Stretching zero-point energy of fluoro(trifluoromethyl)silane

Consider the 7 bonds of fluoro(trifluoromethyl)silane (SMILES F[SiH2]C(F)(F)F), leaving out all other motion: 1 is Si–F (1.623 Å, a = 1.75 Å⁻¹); 2 is C–Si (1.929 Å, a = 1.47 Å⁻¹); 3 is C–F (1.353 Å, a = 2.12 Å⁻¹); 4 and 5 are C–F (1.346 Å, a = 2.13 Å⁻¹); 6 and 7 are Si–H (1.481 Å, a = 1.46 Å⁻¹). With Δrᵢ a bond's extension and aᵢ its Morse parameter, let xᵢ = aᵢΔrᵢ ∈ ℝ, pᵢ = −i∂/∂xᵢ and yᵢ = 1 − exp(−xᵢ). Wilson's kinetic matrix and B3LYP/def2-SVP force constants, rounded and without couplings under 0.4%, give symmetric matrices g and f. In cm⁻¹, H = p·gp + y·fy, with

p·gp = 4.56p₁² + 4.34p₂² + 10.3p₃² + 10.4(p₄² + p₅²) + 36.9(p₆² + p₇²) − 0.95p₁p₂ − (p₁p₆ + p₁p₇ + p₆p₇) − 2.9p₂p₃ − 3.4(p₂p₄ + p₂p₅) − 0.8(p₂p₆ + p₂p₇) − 3.8(p₃p₄ + p₃p₅ + p₄p₅),
y·fy = 45600y₁² + 31500y₂² + 33100y₃² + 34000(y₄² + y₅²) + 35600(y₆² + y₇²) + 960y₁y₂ + 760y₁y₃ + 1100(y₁y₄ + y₁y₅ + y₁y₆ + y₁y₇) + 3200y₂y₃ + 3100(y₂y₄ + y₂y₅) + 9300(y₃y₄ + y₃y₅) + 570(y₃y₆ + y₃y₇) + 9400y₄y₅ + 520(y₄y₆ + y₅y₇) + 300(y₄y₇ + y₅y₆) + 440y₆y₇.

Bound its lowest eigenvalue E. All claims are about this model, not about experiment.

Bounds, including any figure marked "at least", are rounded outwards (lower ones down, upper ones up); within lower bounds, ε and d·η/2 are rounded up, and the bonds' energies down. The percentages below come from the printed numbers.

Uncoupled, each bond would be a Morse oscillator with energy √(gᵢᵢfᵢᵢ) − gᵢᵢ/4, in all 454.860 + 368.658 + 581.317 + 2·592.043 + 2·1136.916 = 4862.753. Since |2gᵢⱼpᵢpⱼ| ≤ ε(gᵢᵢpᵢ² + gⱼⱼpⱼ²) for ε = |gᵢⱼ|/√(gᵢᵢgⱼⱼ), and likewise for f, paying for the cross terms leaves the shares (0.815, 0.104, 0.415, 0.379, 0.379, 0.915, 0.915) of the gᵢᵢ and (0.921, 0.841, 0.644, 0.647, 0.647, 0.957, 0.957) of the fᵢᵢ. So E ≥ 394.14 + 109.23 + 300.78 + 2·293.47 + 2·1064.07 = 3519.23, and with one quantum in bond 2 the next level is at least 3737.03.

Completing a square with any vector field F(x) gives p·gp ≥ div F − F·g⁻¹F. Take F = N(y − η) for a matrix N with diagonal d, so that div F = Σdᵢ(1 − yᵢ), and put η = f⁻¹d/2. What remains is a quadratic form, and

E ≥ tr N − d·η/2 whenever f − Nᵀg⁻¹N ⪰ 0.

For N = diag(408, 154.6, 431, 427.5, 427.5, 1119, 1119) that matrix has the pivots 8370, 23400, 9440, 8580, 4560, 951, 4.94, and E ≥ 4086.6 − 21.27. The choice N = √(gf) makes the matrix vanish. Its trace is half the sum of the harmonic frequencies 586.0, 911.6, 1122.6, 1189.6, 1200.6, 2283.7, 2300.6, which before their rounding is at least 4797.41. It has d = (454.61, 343.16, 562.68, 572.57, 572.57, 1145.91, 1145.91) and η = (0.00435, 0.00445, 0.00621, 0.00624, 0.00624, 0.0158, 0.0158), whose unrounded values give d·η/2 ≤ 25.19.

From above, take the product of exp(−bᵢ(1 − mᵢ)xᵢ + bᵢyᵢ), with b = (100, 85.19, 56.69, 57.18, 57.18, 31.06, 31.06) and means ⟨y⟩ = m = (0.00436, 0.00484, 0.00644, 0.00649, 0.00649, 0.0158, 0.0158). Its energy is 2419.86 (kinetic) + 2419.86 (variances) + 25.73 (m·fm). Ritz's method multiplies it by polynomials in y. Each distance below is to the best opposite bound, 4772.22 or 4772.56, relative to the anharmonic correction 25.19.

method | bound | distance | time
N diagonal | ≥ 4065.33 | 2810% | 20 ms
N on bonds that meet (31 entries) | ≥ 4764.8 | 31% | 40 ms
N full (49 entries) | ≥ 4772.22 | 1.3% | 20 ms
degree 0 (1 function) | ≤ 4865.5 | 370% | 50 ms
degree 2 (36 functions) | ≤ 4783.0 | 43% | 60 ms
degree 4 (330 functions) | ≤ 4773.9 | 6.7% | 70 ms
degree 6 (1716 functions) | ≤ 4772.72 | 2.0% | 100 ms
degree 8 (6435 functions) | ≤ 4772.56 | 1.3% | 500 ms

Temple's inequality cannot start, since 3737.03 is 1040 below the trial energy. So 4772.22 ≤ E ≤ 4772.56 for fluoro(trifluoromethyl)silane, and the uncoupled value is too high by at least 90.

Forcing some entries of N to zero, and maximizing its trace again, shows what the 5 kinds of pair with the largest |NᵢⱼNⱼᵢ| are worth; the loss is the fall in the lower bound. Couplings are relative to the geometric mean of the diagonal, and the correlation of the y's is the Ritz state's.

pairs | bonds | in g | in f | correlation | loss
(2,4) (2,5) | C–Si, C–F | −0.253 | 0.047 | −0.154 | 180
(2,3) | C–Si, C–F | −0.217 | 0.050 | −0.138 | 110
(4,5) | C–F, C–F | −0.183 | 0.138 | −0.156 | 45
(3,4) (3,5) | C–F, C–F | −0.184 | 0.139 | −0.156 | 69
(1,2) | Si–F, C–Si | −0.107 | 0.013 | −0.062 | 28

For other masses, recalculate the full N, and the Ritz value at degree 8 with b and m adapted to the new g. A deuteron on bond 6 makes g₆₆ = 19.09 and 4454.39 ≤ E ≤ 4454.72.

Gaps and ratios use the printed bounds unless stated. Intermediate decimals and uncertified values are each rounded from full precision. The final lower bound is that of the full N, kept to eight decimals.